Two-electron density-matrix bounds for PbH₂⁺ with H1–Pb–H2 at 180°, (5e, 6o)

The model geometry is C2v, with these bond lengths in Å: each Pb–H 1.81. Angle: H1–Pb–H2 121°. From there the angle H1–Pb–H2 is set to 180°. H is the Coulomb Hamiltonian of 5 electrons in the 6 natural orbitals of a ²A₁ CASSCF/def2-SVP (core potential on Pb) solution, with 9 inner orbitals (4 a₁, 1 a₂, 2 b₁, 2 b₂) kept full. This finite model is defined by its integrals in double precision, and its lower bounds say nothing about the continuum.

Orbitals (C2v labels; main atomic weights):
1 (a₁): σ(Pb–H); Pb 6s 73%, H 1s 25%
2 (b₂): σ(Pb–H); H 1s 56%, Pb 6p 41%
3 (a₁): Pb 6pπ
4 (a₁): σ*(Pb–H); H 1s 73%, Pb 6s 25%
5 (b₂): σ*(Pb–H); Pb 6p 51%, H 1s 43%
6 (b₁): Pb 6pπ

The determinant Φ with occupations |221000⟩ and unpaired spins up lies at −192.6057 hartree. E is H's lowest doublet eigenvalue, in millihartree (mEh) from there, and −E will be called the correlation energy. How closely does each positivity condition bound E, and what does it forbid?

Energy bounds are rounded outwards (lower ones down, upper ones up). The gaps and percentages that follow come from the printed numbers, and are rounded down where marked ≥.

⟨H⟩ is linear in the one- and two-electron density matrices (the moments), so its minimum under conditions that every state obeys is a lower bound, here certified in interval arithmetic. The minimizing moments are called the optimum. With annihilators a, occupations n = a†a and their total N, ⟨B†B⟩ ≥ 0 for any linear combination B of monomials aa (D), a†a† (Q) or a†a (G). For aaa (T1) or a†aa (T2), the three-electron terms cancel in ⟨B†B + BB†⟩ ≥ 0. With S_z = S = 1/2, the sum rules are ⟨X(N↑ − 3)⟩ = ⟨X(N↓ − 2)⟩ = ⟨XS₊⟩ = 0 for X = 1 or a†a. They fix 3 ↑↑, 6 ↑↓ and 1 ↓↓ electron pairs, and 3, 12 and 6 hole pairs. The 314 distinct moments fill blocks of these sizes.
operators | A₁ | A₂ | B₁ | B₂
D, Q, ΔS_z = 0 | 14 | 4 | 6 | 12
D, Q, ΔS_z = ±1 | 4 | 2 | 3 | 6
G, ΔS_z = 0 | 28 | 8 | 12 | 24
G, ΔS_z = ±1 | 14 | 4 | 6 | 12
T1, ΔS_z = ±1/2 | 27 | 18 | 17 | 28
T1, ΔS_z = ±3/2 | 4 | 6 | 4 | 6
T2, ΔS_z = ±1/2 | 99 | 54 | 57 | 96
T2, ΔS_z = ±3/2 | 27 | 18 | 17 | 28

H couples Φ by V = 137 mEh to a function with occupations |201200⟩ that lies Δ = 627 above it, so those two alone reach about Δ/2 − √(V² + Δ²/4) = −29. Full CI (59 ²A₁ functions) gives a state Ψ with the leading weights |221000⟩ 0.927, |201200⟩ 0.046, |111110⟩ 0.012, |121100⟩ 0.0059, |021002⟩ 0.0038, |021200⟩ 0.0015 and occupations 1.969, 1.891, 1.000, 0.114, 0.017, 0.009. Ψ proves E ≤ −54.5931 and is numerically exact, so a lower bound's gap to that is its own slack. Among cheaper upper bounds, CISD (27 functions) gives −53.44, CISDT (48 functions) gives −53.91 and CISDTQ (58 functions) gives −54.5931, with excitations counted by orbital occupations.

In the ladder, Pauli caps each spin orbital at one electron. An eigenvalue is the least value of a condition's mean square over B with coefficients of norm 1, and the last column has those below −10⁻⁵ of the next two conditions, at each optimum.
conditions | E ≥ | gap | gap over −E | seconds | eigenvalues
D | −1256 | 1201.4069 | 2201% | 0.03 | Q −1.5, G −3.8
D+Pauli | −830 | 775.4069 | 1420% | 0.04 | Q −0.98, G −2.4
DQ | −101.3 | 46.7069 | 86% | 0.05 | G −0.19, T1 −0.11
DG | −61.34 | 6.7469 | 12% | 0.07 | Q −0.011, T1 −0.013
DQG | −59.84 | 5.2469 | 9.6% | 0.08 | T1 −0.0074, T2 −0.013
DQG+T1 | −55.785 | 1.1919 | 2.2% | 0.2 | T2 −0.0022
DQG+T2 | −54.6249 | 0.0318 | 0.058% | 0.7 | T1 −0.00006
DQG+T1+T2 | −54.6156 | 0.0225 | 0.041% | 0.8 | –

D alone lets orbital 2 [σ(Pb–H)] hold 2.49 electrons, and Pauli closes 35% of the D gap.

The D+Pauli optimum violates Q, for example on orbitals 1, 2 [σ(Pb–H)]. Take B₁ = a†₂↑a†₂↓ and B₂ = a†₁↑a†₁↓.
rounded mean of | Ψ | D+Pauli
B₁†B₁ = (1−n₂↑)(1−n₂↓) = 1 − n₂↑ − n₂↓ + n₂↑n₂↓ | 0.048 | 0.436
B₂†B₂ = (1−n₁↑)(1−n₁↓) = 1 − n₁↑ − n₁↓ + n₁↑n₁↓ | 0.006 | 0.233
B₁†B₂ = a₂↓a₂↑a†₁↑a†₁↓ = a†₁↑a†₁↓a₂↓a₂↑ | 0.009 | −1.124
In the last column the cross term's size exceeds the Cauchy–Schwarz limit √(0.436×0.233) = 0.319. For B = B₁ + B₂, ⟨B†B⟩ = 0.436 + 0.233 − 2×1.124 = −1.579, against 0.072 in Ψ. In all, Q closes 94% of the D+Pauli gap. Imposing this 2×2 block alone gives E ≥ −736, or 13% of the gain from Q. All of Q on these 2 orbitals gives E ≥ −588, or 33% of that gain.

The DQ optimum violates G, for example on orbital 2 [σ(Pb–H)]. For B = a†₂↑a₂↓, B†B = (1−n₂↑)n₂↓ = n₂↓ − n₂↑n₂↓ has the mean 0.007 in Ψ, but −0.051 in that optimum. In all, G closes 89% of the DQ gap. Imposing this inequality alone gives E ≥ −96.6, or 11% of the gain from G.

The DG optimum violates Q, for example on orbitals 1, 2 [σ(Pb–H)] and 4, 5 [σ*(Pb–H)]. Take B₁ = a†₁↑a†₅↑ and B₂ = a†₂↑a†₄↑.
rounded mean of | Ψ | DG
B₁†B₁ = (1−n₁↑)(1−n₅↑) = 1 − n₁↑ − n₅↑ + n₁↑n₅↑ | 0.0100 | 0.0115
B₂†B₂ = (1−n₂↑)(1−n₄↑) = 1 − n₂↑ − n₄↑ + n₂↑n₄↑ | 0.0058 | 0.0013
B₁†B₂ = a₅↑a₁↑a†₂↑a†₄↑ = a†₂↑a†₄↑a₅↑a₁↑ | 0.0048 | 0.0063
In the last column the cross term's size exceeds the Cauchy–Schwarz limit √(0.0115×0.0013) = 0.0039. For B = B₁ − 2B₂, ⟨B†B⟩ = 0.0115 + 4×0.0013 − 4×0.0063 = −0.0085, against 0.0140 in Ψ. In all, Q closes 22% of the DG gap. Imposing this 2×2 block alone gives E ≥ −61.31, or 2.0% of the gain from Q. All of Q on these 4 orbitals gives E ≥ −60.66, or 45% of that gain.

The DQG optimum violates T1, for example on orbitals 1 [σ(Pb–H)], 3 [Pb 6pπ], 4 [σ*(Pb–H)] and 6 [Pb 6pπ]. Take B₁ = a₆↑a₄↑a₃↓ and B₂ = a₆↑a₃↑a₁↓ (braces are anticommutators).
rounded mean of | Ψ | DQG
{B₁†, B₁} = n₃↓n₄↑n₆↑ + (1−n₃↓)(1−n₄↑)(1−n₆↑) = 1 − n₃↓ − n₄↑ − n₆↑ + n₃↓n₄↑ + n₃↓n₆↑ + n₄↑n₆↑ | 0.937 | 0.932
{B₂†, B₂} = n₁↓n₃↑n₆↑ + (1−n₁↓)(1−n₃↑)(1−n₆↑) | 0.004 | −0.001
{B₁†, B₂} = [n₆↑ + (1−n₆↑)]a†₃↓a†₄↑a₃↑a₁↓ = a†₃↓a†₄↑a₃↑a₁↓ | −0.061 | −0.074
The last column's −0.001 for B₂ is already impossible, and the cross term makes it worse. For B = B₁ + 8B₂, ⟨B†B + BB†⟩ = 0.932 − 64×0.001 − 16×0.074 = −0.316, against 0.217 in Ψ. In all, T1 closes 77% of the DQG gap. Imposing this 2×2 block alone gives E ≥ −59.41, or 11% of the gain from T1. All of T1 on these 4 orbitals gives E ≥ −58.92, or 23% of that gain.

The DQG optimum violates T2, for example on orbitals 1 [σ(Pb–H)], 3 [Pb 6pπ], 4 [σ*(Pb–H)] and 6 [Pb 6pπ]. Take B₁ = a†₆↓a₃↑a₁↓, B₂ = a†₁↑a₆↑a₃↑ and B₃ = a†₆↓a₄↑a₃↓, with {B₂†, B₃} = 0.
rounded mean of | Ψ | DQG
{B₁†, B₁} = n₁↓n₃↑(1−n₆↓) + (1−n₁↓)(1−n₃↑)n₆↓ = n₆↓ + n₁↓n₃↑ − n₁↓n₆↓ − n₃↑n₆↓ | 0.981 | 0.978
{B₂†, B₂} = (1−n₁↑)n₃↑n₆↑ + n₁↑(1−n₃↑)(1−n₆↑) | 0.009 | 0.014
{B₃†, B₃} = n₃↓n₄↑(1−n₆↓) + (1−n₃↓)(1−n₄↑)n₆↓ | 0.008 | 0.004
{B₁†, B₂} = −[n₃↑ + (1−n₃↑)]a†₁↑a†₁↓a₆↓a₆↑ = −a†₁↑a†₁↓a₆↓a₆↑ | 0.063 | 0.098
{B₁†, B₃} = [(1−n₆↓) + n₆↓]a†₁↓a†₃↑a₄↑a₃↓ = a†₁↓a†₃↑a₄↑a₃↓ | −0.061 | −0.074
For B = B₁ − 4B₂ + 5B₃, the last column gives ⟨B†B + BB†⟩ = 0.978 + 16×0.014 + 25×0.004 − 8×0.098 − 10×0.074 = −0.222, against 0.211 in Ψ. In all, T2 closes 99.4% of the DQG gap. Imposing this 3×3 block alone gives E ≥ −59.57, or 5.2% of the gain from T2. All of T2 on these 4 orbitals gives E ≥ −58.38, or 28% of that gain.

The DQG+T1 optimum violates T2, for example on orbitals 1, 2 [σ(Pb–H)] and 4 [σ*(Pb–H)]. Take B₁ = a†₄↑a₂↓a₁↓, B₂ = a†₄↑a₄↓a₂↓ and B₃ = a†₁↑a₂↓a₁↓.
rounded mean of | Ψ | DQG+T1
{B₁†, B₁} = n₁↓n₂↓(1−n₄↑) + (1−n₁↓)(1−n₂↓)n₄↑ = n₄↑ + n₁↓n₂↓ − n₁↓n₄↑ − n₂↓n₄↑ | 0.9278 | 0.9253
{B₂†, B₂} = n₂↓(1−n₄↑)n₄↓ + (1−n₂↓)n₄↑(1−n₄↓) | 0.0088 | 0.0104
{B₃†, B₃} = (1−n₁↑)n₁↓n₂↓ + n₁↑(1−n₁↓)(1−n₂↓) | 0.0023 | 0.0012
{B₁†, B₂} = −[n₂↓(1−n₄↑) − (1−n₂↓)n₄↑]a†₁↓a₄↓ = −(n₂↓ − n₄↑)a†₁↓a₄↓ | 0.0311 | 0.0318
{B₁†, B₃} = −[n₁↓n₂↓ − (1−n₁↓)(1−n₂↓)]a†₁↑a₄↑ = (1 − n₁↓ − n₂↓)a†₁↑a₄↑ | −0.0299 | −0.0309
{B₂†, B₃} = −[n₂↓ + (1−n₂↓)]a†₁↑a†₄↓a₄↑a₁↓ = −a†₁↑a†₄↓a₄↑a₁↓ | 0.0020 | 0.0025
For B = B₁ − 5B₂ + 15B₃, the last column gives ⟨B†B + BB†⟩ = 0.9253 + 25×0.0104 + 225×0.0012 − 10×0.0318 − 30×0.0309 − 150×0.0025 = −0.1647, against 0.1573 in Ψ. In all, T2 closes 98% of the DQG+T1 gap. Imposing this 3×3 block alone gives E ≥ −55.731, or 4.6% of the gain from T2. All of T2 on these 3 orbitals gives E ≥ −55.718, or 5.7% of that gain.

The optima's moments, here and above, are uncertified. In this selection, n with no arrow counts both spins, and S is an orbital's spin.
rounded mean of | Ψ | DQG+T1+T2 | DQG+T1 | DQG | DQ
n₁ | 1.969 | 1.969 | 1.969 | 1.964 | 1.888
n₂ | 1.891 | 1.891 | 1.887 | 1.884 | 1.824
n₃ | 1.000 | 1.000 | 0.992 | 0.986 | 0.790
n₄ | 0.114 | 0.114 | 0.120 | 0.125 | 0.334
n₅ | 0.017 | 0.017 | 0.018 | 0.020 | 0.061
n₆ | 0.009 | 0.009 | 0.014 | 0.021 | 0.103
a†₄↑a†₄↓a₂↓a₂↑ | −0.208 | −0.208 | −0.207 | −0.209 | −0.267
a†₆↑a†₆↓a₁↓a₁↑ | −0.063 | −0.063 | −0.068 | −0.098 | −0.239
a†₄↑a†₄↓a₁↓a₁↑ | −0.037 | −0.037 | −0.040 | −0.041 | 0.003
S₄·S₅ | −0.007 | −0.007 | −0.007 | −0.008 | 0.010
S₁·S₂ | −0.007 | −0.007 | −0.007 | −0.003 | 0.049

So −54.6156 ≤ E ≤ −54.5931. CISD provably holds at least 53.44/59.84 ≥ 89.3% of the correlation energy by DQG, and 53.44/54.6156 ≥ 97.8% by DQG+T1+T2.